TM gap above band 4 of a rectangular photonic crystal of round rods, with plane group p2gg

Light in the plane of an infinite crystal obeys −∇²E = (2πν)² εE, for the field perpendicular to the plane, where ν is 1 over the vacuum wavelength. The cell is spanned by perpendicular vectors of lengths 1 and 1.5. With centres in fractional coordinates, ε = 12 in discs of radius 0.09 centred at (0.15, 0.7), (0.35, 0.2), (0.65, 0.8) and (0.85, 0.3); and ε = 1 elsewhere. Bound max ν₄(k) and min ν₅(k) over the Brillouin zone.

Bounds, including that on |k|, are rounded outwards (lower ones down, upper ones up). So are the percentages that bound gap/midgap, which come from the printed bounds on ν.

Wave vectors are listed in the reciprocal basis, so exp(2πi G·r) is periodic for integers G = (h, j), and |G|² = h² + (4/9)j². The discs fill f = 4×π×0.09²/1.5 ≈ 0.06786 of the cell. So ε has mean 1.746 and Fourier coefficients 11 × f F S, where F = 2J₁(x)/x at x = 2π|G| × radius, and S is the mean of exp(−2πi G·r) over the centres. These are the first few, with each entry calculated from unrounded values:

G | G² | x | F | S | coefficient
(0, 1) | 4/9 | 0.38 | 0.982 | 0 | 0
(1, 0) | 1 | 0.57 | 0.961 | 0 | 0
(1, 1) | 13/9 | 0.68 | 0.943 | −0.182 | −0.128
(0, 2) | 16/9 | 0.75 | 0.931 | −0.809 | −0.562
(1, 2) | 25/9 | 0.94 | 0.893 | −0.476 | −0.317
(2, 0) | 4 | 1.13 | 0.848 | −0.309 | −0.196
(0, 3) | 4 | 1.13 | 0.848 | 0 | 0

Write [g] for a function's matrix in the kept plane waves. Ritz's method, with [ε], gives upper bounds. By Cauchy–Schwarz, multiplication by a positive g is at least the operator that is [1/g]⁻¹ on those waves and 0 on the rest. Apply that to g = c − ε, with a constant c > 12. The omitted waves then decouple and see ε = c. So replacing [ε] by c − [1/g]⁻¹ gives lower bounds, so long as each omitted wave has |k + G|² ≥ cν².

Symmetry and time reversal leave 1/4 of the zone, a quadrilateral with corners Γ = (0, 0), Y = (0, 1/2), X = (1/2, 0) and S = (1/2, 1/2). There |k| ≤ 0.601, so c = (least omitted |G| − 0.601)²/0.87², rounded down, serves up to ν = 0.87. Where a coarse search puts the edges:

waves | next G² | c | ν₄ at (0, 1/8) | ν₅ at Γ | time
15 | 4 | 2.58 | ≤ 0.590, no lower bound | ≤ 0.728, no lower bound | 3 ms
47 | 97/9 | 9.5 | ≤ 0.556, no lower bound | ≤ 0.712, no lower bound | 5 ms
133 | 256/9 | 29.5 | [0.531, 0.546] | [0.6921, 0.7010] | 35 ms
349 | 676/9 | 85.9 | [0.5412, 0.5445] | [0.6982, 0.6996] | 0.3 s

With 349 waves, the symmetry points and corners have:

k | vacuum ν² | ν₄ | ν₅
Γ | 0, 4/9 (×2), 1 (×2) | [0.541, 0.545] | [0.698, 0.700]
Y | 1/9 (×2), 1 (×2), 10/9 (×4) | [0.538, 0.542] | [0.786, 0.789]
X | 1/4 (×2), 25/36 (×4) | [0.477, 0.481] | [0.780, 0.782]
S | 13/36 (×4), 5/4 (×4) | [0.422, 0.425] | [0.807, 0.810]

The quadratic form is convex in k. So on a triangle, the top Ritz value in the centre's four lowest states is greatest at a corner, and bounds ν₄ from above. Five triangles give ν₄ ≤ 0.5776, as the worst cell keeps the better bound that the same test gave on a larger cell, from which it was cut:

corners | its ν there | bound kept from a larger cell
Γ, Y, (1/4, 1/4) | 0.5557, 0.5598, 0.5382 | –
Γ, (1/4, 0), (1/4, 1/4) | 0.5677, 0.5269, 0.5359 | –
(1/4, 0), X, (1/4, 1/4) | 0.5282, 0.4997, 0.5272 | –
(1/4, 1/4), Y, S | 0.5259, 0.5928, 0.4649 | 0.5776 on Γ, Y, S
(1/4, 1/4), X, S | 0.5342, 0.5161, 0.4475 | –

For ν₅, take the lower-bound form, replace it by its tangent in k at the centre, and add a large penalty, of rank four, on its own four lowest states there. The least eigenvalue is then at most ν₅², and concave in k, so it's least at a corner. Five triangles give ν₅ ≥ 0.6566:

corners | its ν there
Γ, Y, (1/4, 1/4) | 0.6566, 0.7606, 0.7176
Γ, (1/4, 0), (1/4, 1/4) | 0.6749, 0.6998, 0.7152
(1/4, 0), X, (1/4, 1/4) | 0.6993, 0.7524, 0.7146
(1/4, 1/4), Y, S | 0.7271, 0.7521, 0.7567
(1/4, 1/4), X, S | 0.7162, 0.7423, 0.7796

Now bisect the worst cell repeatedly, each half keeping its parent's bound if that is better.

triangles | max ν₄ ≤ | min ν₅ ≥ | gap/midgap ≥ | time
2 + 2 | 0.6202 | 0.5915 | not proved | 0.2 s
5 + 5 | 0.5776 | 0.6566 | 12.8% | 0.7 s
20 + 20 | 0.5478 | 0.6975 | 24.0% | 2.6 s
80 + 80 | 0.5446 | 0.6982 | 24.7% | 9.9 s

So 0.5446 < ν < 0.6982 has no TM mode. Conversely ν₄ ≥ 0.5412 at Γ and ν₅ ≤ 0.6996 there too, which encloses both edges and limits the ratio to 25.6%. Before rounding, the cutoff's uncertainty in those two levels makes up 97% of the enclosures' combined width. Those two Ritz states hold 87% and 22% of their electric energy where ε = 12.

TE modes fill this gap: band 2 runs from below 0.315 at Y to above 0.583 at Γ and band 3 runs from below 0.573 at S to above 0.869 at Y.

With 147 waves and other sizes:

radius | max ν₄ | min ν₅
0.075 | [0.578, 0.607] | [0.710, 0.725]
0.085 | [0.541, 0.564] | [0.695, 0.709]
0.095 | [0.509, 0.529] | [0.679, 0.694]
0.105 | [0.481, 0.500] | [0.661, 0.676]

Raising ε anywhere lowers every frequency, so 0.607 < ν < 0.661 stays free of TM modes even if each radius errs independently by up to 0.015.